Two-sided bounds on the π ionization energies of 1,8-naphthalimide

1,8-Naphthalimide, C₁₂H₇NO₂, has the SMILES O=C1NC(=O)c2cccc3cccc1c23, whose order numbers its heavy atoms. It is held planar, with these (y, z) in Å and their images under y → −y: O1 (2.27, −2.84), C2 (1.26, −2.16), N3 (0, −2.77), C6 (−1.24, −0.68), C7 (−2.43, 0.02), C8 (−2.44, 1.43), C9 (−1.25, 2.13), C10 (0, 1.45), C15 (0, 0.02). Hydrogens lie on the outer bisectors, with N–H = 1.01 Å and C–H = 1.09 Å. Ĥ is the Coulomb Hamiltonian of 8 of its 16 valence π electrons (94 electrons in all are frozen) in 8 orbitals: π₅² π₆² π₇² π₈² of Hartree–Fock (RHF) in 6-31G, and the lowest 4 of the 7 virtual π combinations closest to the STO-3G space. Its rounded integrals define a finite-basis problem, not the continuum one. Energies are in eV, with totals counted from E(RHF) = −662.473 Eh. The Fock levels are π₅ −11.42 (43% on N3), π₆ −11.29 (16% each on O1 and O5), π₇ −9.54 (21% on C10), π₈ −8.76 (18% each on C14 and C6), π₉ 2.39 (14% each on C11 and C9), π₁₀ 4.88 (31% on C15), π₁₁ 5.25 (12% each on C13 and C7) and π₁₂ 6.35 (20% each on C2 and C4). Percentages are uncertified weights of orbitals on atoms and, below, of vectors in excitations i → a of the RHF determinant (only the largest are listed).

ψ is the lowest of 900 ¹A₁ states (in C₂v). Bound the vertical ionization energies I₁ ≤ I₂ ≤ …, counted within each symmetry, to ²A₂ and ²B₁ states of C₁₂H₇NO₂⁺ in the same orbitals, with trial spaces of up to n + 1 holes and n particles (1h, 2h1p, …) and sharp floors under higher levels. Bounds are rounded outwards. Widths are taken from the printed bounds; other table entries, intermediate steps and diagnostics use unrounded values.

As exceptions, the intervals for I + ε and comparisons between bounds come from the printed numbers. In the tables, the Ritz value θ₁ is an upper bound, and so is rounded up.

A converged Temple bound fixes ψ's energy at −1.1524. Counted from there, Ritz values θ_j are upper bounds on I_j. Let W be the Gram matrix of their residuals, with W₁₁ = σ₁². Let β_m be level m + 1, rounded down after an untimed diagonalization and proved by a Cholesky factorization, so that I_(m+1) ≥ β_m. If θ_m < β_m, the eigenvalues of the m×m matrix θ_j δ_jk − W_jk/√((β_m − θ_j)(β_m − θ_k)) are lower bounds on I₁ to I_m (Lehmann; Temple for m = 1).

²A₂ has 1170 states, beginning with 94% π₈ hole, 75% π₈² → π₉, 39% π₆ π₇ → π₉ and 57% π₇ π₈ → π₁₀, and β₁ = 14.30, β₂ = 16.25 and β₃ = 17.03. The bare π₈ hole has θ = 8.760 + 1.152, and 21% of its variance is from 2h1p terms; its largest part is 11% π₇² π₈ → π₁₀². At 3h2p, θ₁ = 8.883, θ₂ = 14.742, W₁₁ = 1.280, W₂₂ = 9.294 and |W₁₂| = 0.08955. Temple gives I₁ ≥ 8.883 − 1.280/(14.30 − 8.883) ≈ 8.64. For m = 2 the diagonal is 8.883 − 1.280/7.367 = 8.71 and 14.742 − 9.294/1.508 = 8.58, and the coupling 0.08955/√(7.367×1.508) = 0.0269, so I₁ ≥ 8.57 and I₂ ≥ 8.71.
space | size | ms | θ₁ | σ₁ | I₁ ≥ (m = 1) | I₁ ≥ (m = 2) | I₁ ≥ (m = 3) | I₂ without β₁
1h | 1 | 2 | 9.92 | 4.46 | 5.37 | – | – | –
2h1p | 33 | 3 | 9.58 | 3.85 | 6.44 | 2.48 | – | [7.39, 15.12]
3h2p | 203 | 4 | 8.89 | 1.13 | 8.64 | 8.57 | −10.03 | [8.72, 14.75]
4h3p | 585 | 21 | 8.858 | 0.714 | 8.764 | 8.788 | 8.795 | [14.11, 14.33]
5h4p | 964 | 88 | 8.8451 | 0.123 | 8.8422 | 8.8429 | 8.8431 | [14.247, 14.311]
6h5p | 1136 | 170 | 8.8448 | 0.0559 | 8.8442 | 8.8443 | 8.8444 | [14.3052, 14.3064]
At 4h3p, m = 3 is 1.5 times as tight as Temple. At 3h2p, m = 3 is 76 times looser than Temple.

²B₁ has 1182 states, beginning with 94% π₇ hole, 52% π₆ hole, 54% π₅ hole and 71% π₇ π₈ → π₉, and β₁ = 10.90, β₂ = 11.22 and β₃ = 15.65. The bare π₇ hole has θ = 9.537 + 1.152, and 8.7% of its variance is from 2h1p terms; its largest part is 9.8% π₆ π₇ π₈ → π₉ π₁₁. At 3h2p, Temple gives I₁ ≥ 9.798 − 0.9753²/(10.90 − 9.798) ≈ 8.93.
space | size | ms | θ₁ | σ₁ | I₁ ≥ (m = 1) | I₁ ≥ (m = 2) | I₁ ≥ (m = 3) | I₂ without β₁ | I₃ without β₂
1h | 3 | 4 | 10.69 | 4.06 | −67.53 | – | 4.56 | [5.78, 12.45] | [7.37, 12.58]
2h1p | 35 | 2 | 10.56 | 3.86 | −33.07 | – | 7.21 | [7.62, 11.82] | [7.78, 12.09]
3h2p | 209 | 4 | 9.80 | 0.975 | 8.93 | −1.65 | 9.63 | [10.40, 11.01] | [10.90, 11.29]
4h3p | 591 | 23 | 9.786 | 0.757 | 9.271 | 7.818 | 9.687 | [10.73, 10.94] | [11.06, 11.26]
5h4p | 976 | 94 | 9.7702 | 0.0980 | 9.7616 | 9.7634 | 9.7685 | [10.893, 10.906] | [11.2236, 11.2286]
6h5p | 1148 | 150 | 9.7701 | 0.0581 | 9.7670 | 9.7677 | 9.7694 | [10.9027, 10.9047] | [11.2266, 11.2283]
At 2h1p, m = 3 is 13 times as tight as Temple. At 3h2p, m = 2 is 13 times looser than Temple.

The best bounds, including those from β, compare with Koopmans' theorem (ε is the Fock level, as rounded) as follows, for the distinct tabulated levels enclosed to within 2 eV:
state | largest part | I | width/I | Koopmans' −ε | I + ε
1 ²A₂ | 94% π₈ hole | [8.8444, 8.8448] | 0.0045% | 8.76 | [0.0844, 0.0848]
1 ²B₁ | 94% π₇ hole | [9.7694, 9.7701] | 0.0072% | 9.54 | [0.2294, 0.2301]
2 ²B₁ | 52% π₆ hole | [10.9027, 10.9047] | 0.018% | 11.29 | [−0.3873, −0.3853]
3 ²B₁ | 54% π₅ hole | [11.2266, 11.2283] | 0.015% | 11.42 | [−0.1934, −0.1917]
2 ²A₂ | 75% π₈² → π₉ | [14.3052, 14.3064] | 0.0084% | – | –